Josephson array at offset charge 2/5 on the dimerized chain: moment bootstrap

On the infinite dimerized chain (odd and even bonds alternate), each site has a phase θ and an integer charge n = −i∂/∂θ. A site has 1 odd bond and 1 even bond. With ν = n − 2/5 and θ_ij = θ_i − θ_j,
H = ½ Σ ν_i² − 0.05 Σ_odd cos θ_ij − 0.15 Σ_even cos θ_ij.
Bound the ground-state energy per site, e.

Bounds and proved ranges are rounded outwards (lower ends down, upper ends up). Gaps come from the rounded bounds.

A first lower bound is an uncertainty relation. Let C + iS = 0.05 exp i(θ − θ_odd) + 0.15 exp i(θ − θ_even) around a site, so that C² + S² ≤ 0.04. For A = ν − i(0.9)S, A†A ≥ 0 reads ν² ≥ 0.9C − 0.81S². A site's energy is at least ½ν² − ½C ≥ 0.405C² − 0.05C − 0.0162, so e ≥ −0.018. Using instead ν² ≥ 0.16 and C ≤ 0.2 gives −0.02.

Trial states give the upper bounds 0.07967 from a mean-field product with ⟨n⟩ = 0.05 and |⟨exp iθ⟩| = 0.25; 0.07413 from a product of clusters of 4 sites; 0.07568, 0.07381, 0.07381 and 0.07381 from matrix-product states of bond dimension 2, 4, 8 and 12.

The bootstrap works with the moments of a large periodic lattice's ground state, which stays a ground state when averaged over the space group, complex conjugation and the global phase. Let 1 be a neighbour of site 0 across an odd bond and 2 be a neighbour across an even bond, and average over the choices. Products are Weyl-ordered. Then
e = ½⟨ν²⟩ − 0.025⟨cos(θ₀ − θ₁)⟩ − 0.075⟨cos(θ₀ − θ₂)⟩.
Minimizing this under constraints that the ground state obeys gives a lower bound. For any operators O, the matrix ⟨O†O′⟩ is positive (positivity), and ⟨[H, O]⟩ = 0 (stationarity). As no O can lower the energy, the matrix G(O, O′) = ½⟨O†[H, O′] + O′†[H, O]⟩ is positive too (stability). For example,
⟨[H, ν₀ exp i(θ₀ − θ₁)]⟩ = −0.025 − 0.075⟨cos(θ₁ − θ₂)⟩ − ⟨ν₀ν₁ cos(θ₀ − θ₁)⟩ + ⟨ν₀² cos(θ₀ − θ₁)⟩ + 0.025⟨cos(2θ₀ − 2θ₁)⟩ + 0.075⟨cos(2θ₀ − θ₁ − θ₂)⟩ = 0
⟨[H, ν₀ exp i(θ₀ − θ₂)]⟩ = −0.075 − 0.025⟨cos(θ₁ − θ₂)⟩ − ⟨ν₀ν₂ cos(θ₀ − θ₂)⟩ + ⟨ν₀² cos(θ₀ − θ₂)⟩ + 0.075⟨cos(2θ₀ − 2θ₂)⟩ + 0.025⟨cos(2θ₀ − θ₁ − θ₂)⟩ = 0
G(exp(iθ), exp(iθ)) = 1/2 + ⟨ν⟩
G(exp(−iθ), exp(−iθ)) = 1/2 − ⟨ν⟩
G(exp i(θ₀ − θ₁), exp i(θ₀ − θ₁)) = 1

The first rung is positivity for the operators 1, ν₀, and ν_j and exp ±iθ_0j for the 2 neighbours j of site 0. Later rungs add stationarity and stability, which grow with the moments in use, and these groups of operators (not counting any that the first rung has):
phases (15 operators): exp iθ within seven steps
far (24 operators): ν and exp iθ_ij on bonds with an end within four steps
two-step (6 operators): exp iθ_ik for two-step paths ijk that contain site 0
doubles (18 operators): exp 2iθ_ij on bonds with an end within two steps, and exp ±i(θ_ji + θ_jk) for paths ijk that contain site 0
kicks (76 operators): exp iθ_i times 1, ν_i, ν_j or exp iθ_ij, and adjoints, on the same bonds
currents (24 operators): ν_i exp ±iθ_ij there
integers: ⟨O†N(N − 1)O′⟩ is positive for phase factors O, as N = n₀ or n₀ + n_j is a whole number
Each dual certificate is checked in interval arithmetic. Its residual is controlled by a priori bounds from ⟨ν²⟩ ≤ 0.37, which holds because e is at most the energy of n = 0.

Each row keeps the earlier constraints. Where there was a choice, the first column shows the gap that each candidate would leave, and the best was taken. Gaps to 0.07381 are relative to the best trial state's gain over the state n = 0, which is 0.08 − 0.07381 = 0.00619.
gap if added | added | moments | largest matrix | e ≥ | gap | seconds (other candidates excluded)
– | first rung | 15 | 8 | −0.01406 | 1420% | 0.01
phases 1420%, far 1401%, two-step 1391%, doubles 1320%, kicks 1301%, currents 1305%, integers 326%, stationarity 1420%, stability 1420% | integers | 51 | 8 | 0.05364 | 326% | 0.02
phases 318%, far 299%, two-step 270%, doubles 275%, kicks 54%, currents 46%, stationarity 275%, stability 326% | currents | 119 | 32 | 0.07098 | 46% | 0.04
phases 41%, far 38%, two-step 37%, doubles 42%, kicks 39%, stationarity 27%, stability 46% | stationarity | 119 | 32 | 0.07214 | 27% | 0.05
phases 26%, far 26%, two-step 24%, doubles 16%, kicks 16%, stability 27% | kicks | 346 | 38 | 0.07283 | 16% | 0.2
phases 16%, far 15%, two-step 14%, doubles 14%, stability 16% | two-step | 439 | 38 | 0.07295 | 14% | 0.2
phases 14%, far 13%, doubles 12%, stability 14% | doubles | 559 | 56 | 0.07306 | 12% | 0.4
phases 12%, far 11%, stability 12% | far | 895 | 80 | 0.07311 | 11% | 0.9
phases 11%, stability 11% | phases | 947 | 80 | 0.07311 | 11% | 1
– | stability | 1300 | 80 | 0.07311 | 11% | 2
The last rung has 84 stationarity equations. Its gap is 1294% without integers, 32% without stationarity, 24% without currents, 13% without doubles, 13% without two-step, 12% without far and still 11% without any one of kicks, phases or stability.

Some optimal moments of the first and last rungs follow. They are uncertified, and quantities at an optimum use their unrounded values. Extremizing a moment on the last rung, with the energy held below the best trial state's, proves a range for it. A dash marks a first-rung moment that isn't in e.
moment | first rung | last rung | proved range
⟨ν⟩ | – | −0.29 | −0.41 to −0.15
⟨ν²⟩ | 0.024 | 0.191 | 0.171 to 0.217
⟨cos(θ₀ − θ₁)⟩ | 0.24 | 0.18 | 0.04 to 0.33
⟨cos(θ₀ − θ₂)⟩ | 0.27 | 0.24 | 0.14 to 0.36
⟨ν₀ν₁⟩ | – | 0.08 | −0.03 to 0.16
⟨cos(2θ₀ − 2θ₁)⟩ | – | 0.0005 | −0.033 to 0.042
The bounds leave open whether the mean charge ⟨n⟩ = ⟨ν⟩ + 2/5 is exactly 0. In all, 0.07311 ≤ e ≤ 0.07381.

With integers, currents, stationarity, kicks and two-step added, at other Josephson couplings:
factor | e ≥ | trial state's e | ⟨ν⟩
1/4 | 0.0796086 | 0.0796097 | −0.40001 to −0.39997
1/2 | 0.078426 | 0.078442 | −0.40003 to −0.39929
2 | 0.0311 | 0.0403 | −0.28 to 0.12
4 | −0.076 | −0.057 | −0.25 to 0.19